The quadrupole moment Θ_xx of imidazol-2-one from energy bounds alone

Imidazol-2-one, C₃H₄N₂O, is the planar ring NH–C(O)–NH–CH–CH, numbered 1 to 5 in that order, with O6 on C2. The ring atoms lie on a circle in the yz plane, with z pointing from its centre to C2 and numbers increasing from +z towards +y, and outside bonds are radial. Its bonds, and their symmetric copies, are N1–C2 = 1.39, N3–C4 = 1.39, C4–C5 = 1.36, C2–O6 = 1.22, N–H = 1.01 and C–H = 1.09 Å. Ĥ is the Coulomb Hamiltonian of 8 π electrons (36 more are frozen) in 6 orbitals: π₁² π₂² π₃² π₄² of Hartree–Fock (RHF) in cc-pVDZ, and the 2 virtual π combinations closest to the STO-3G space. Its rounded integrals define a finite-basis problem, not the continuum one. Energies are in mEh, with totals counted from E(RHF) = −299.720 Eh. The Fock levels are π₁ −631 (26% on C2), π₂ −471 (52% on O6), π₃ −459 (45% each on N1 and N3), π₄ −296 (27% each on C4 and C5), π₅ 296 (45% each on C4 and C5) and π₆ 319 (59% on C2). Percentages are uncertified weights of orbitals on atoms and, below, of vectors in excitations i → a of the RHF determinant (only the largest are listed).

ψ is the lowest of 57 ¹A₁ states (in C₂v), and A is the quadrupole moment Θ_xx, ½Σq(3x² − r²) over all charges q, about the centre of nuclear charge (in ea₀²). Operators are projected on these states. Enclose ⟨A⟩ in ψ from the concavity of the lowest energy of Ĥ + λA, using a sharp floor under the second level and these trial states, found anew at each λ in fixed orbitals: Ritz vectors in the Hartree–Fock determinant's Krylov spaces. Bounds are rounded outwards. Widths are taken from the printed bounds; other table entries, intermediate steps and diagnostics use unrounded values.

As exceptions, the worked example's bounds on ⟨A⟩, its δ, each λ* and ratios quoted in the text come from the printed numbers. The Ritz bound U is rounded up, and Temple's L down.

Shell by shell, RHF gives −22.699 (nuclei and frozen electrons) + 2×1.180 (π₁) + 2×3.988 (π₂) + 2×1.391 (π₃) + 2×3.009 (π₄) ≈ −3.56. A's spectrum lies between A₋ = −12.4 and A₊ = 5. With ψ as a trial state, the lowest ¹A₁ level of Ĥ + λ(A + 3.6) obeys E₀(λ) ≤ E₀(0) + λ(⟨A⟩ + 3.6). So ⟨A⟩ is enclosed by a Ritz bound U ≥ E₀(0) and Temple's L = E − σ²/(β − E) ≤ E₀(±λ), where E and σ are a trial state's mean energy and spread. β is the second level (at λ = 0, 84% π₄ → π₆) rounded down, and is proved by an untimed Cholesky factorization after lifting the lowest state. λ is in mEh per ea₀².

Krylov 4 (4 functions) has U = −44.470. At λ = 5, L = −45.7805 − 12.838²/(325 + 45.7805) ≈ −46.226, so ⟨A⟩ ≥ −3.6 + (−46.226 + 44.470)/5 ≈ −3.96. At λ = −5, L = −44.1566 − 9.7818²/(328 + 44.1566) ≈ −44.414, so ⟨A⟩ ≤ −3.6 + (−44.470 + 44.414)/5 ≈ −3.61.
λ | E | σ | β | L | ⟨A⟩
−20 | −48.903 | 11.2 | 326 | −49.236 | ≤ −3.36
−10 | −44.810 | 9.53 | 328 | −45.054 | ≤ −3.54
−5 | −44.157 | 9.78 | 328 | −44.414 | ≤ −3.61
−2 | −44.227 | 10.4 | 327 | −44.518 | ≤ −3.57
−1 | −44.329 | 10.6 | 327 | −44.635 | ≤ −3.43
0 | −44.470 | 10.9 | 327 | −44.794 | –
1 | −44.652 | 11.3 | 327 | −44.995 | ≥ −4.13
2 | −44.873 | 11.6 | 326 | −45.239 | ≥ −3.99
5 | −45.780 | 12.8 | 325 | −46.226 | ≥ −3.96
10 | −48.114 | 15.2 | 323 | −48.733 | ≥ −4.03
20 | −55.921 | 20.1 | 316 | −57.006 | ≥ −4.23

Summed over excited states, the uncertified curvature −E₀″(0) is χ = 2×1.02²/372 (84% π₄ → π₆) + 2×1.10²/476 (63% π₃ → π₅) + 2×2.21²/519 (57% π₂ → π₆) + 2×1.70²/618 (64% π₁ → π₆) + … ≈ 0.0409. If the uncertainty δ = U − L(0) = 0.324 and χ stayed constant, ±λ would give a width of 2δ/λ + χλ, which is least, 0.33, at λ* = √(0.648/0.0409) ≈ 4.0. Of the actual 0.35, rounding aside, about 60% comes from curvature, 27% from the errors of L and the rest from the error of U. Upper bounds E cannot replace L: doing so at λ = ±0.2 would claim [−3.7654, −3.7574], and miss the true −3.7706.

For each trial space, trying round λ in a range set by λ*, the excitation gap and A's spread, and with the width in units of 0.208, the distance from RHF's −3.563 to the uncertified true −3.771:
trial | dimension | ms each | δ | λ* | best λ tried | lower | upper | width
RHF | 1 | <0.1 | 130 | 80 | ±50 | −9 | 2 | 53
Krylov 2 | 2 | 0.3 | 14 | 26 | ±20 | −5.1 | −2.6 | 12
Krylov 4 | 4 | 0.5 | 0.32 | 4.0 | ±5 | −3.96 | −3.61 | 1.7
Krylov 6 | 6 | 0.7 | 0.019 | 0.96 | ±1 | −3.813 | −3.732 | 0.39
Krylov 8 | 8 | 1 | 0.0012 | 0.24 | ±0.2 | −3.781 | −3.760 | 0.10

From Krylov 4 to Krylov 8, δ shrinks 270-fold and the width 17-fold. The RHF value, −3.5631, is first excluded by Krylov 4, and Krylov 8 proves that correlation in this space lowers ⟨A⟩ by 0.196 to 0.218 ea₀². ⟨A⟩ is negative, as Krylov 2 is the first to prove. Of the uncertified shift, −0.208, changes of occupation (chiefly π₁ −0.012, π₂ −0.028, π₄ −0.053, π₅ +0.065 and π₆ +0.035) supply −0.001. The other −0.207 is off-diagonal, A_pq times the density matrix, with its largest terms from π₂–π₆ (2×2.00×(−0.0266) ≈ −0.11), π₁–π₆ (2×1.41×(−0.0326) ≈ −0.092) and π₂–π₄ (2×1.05×0.0152 ≈ 0.032).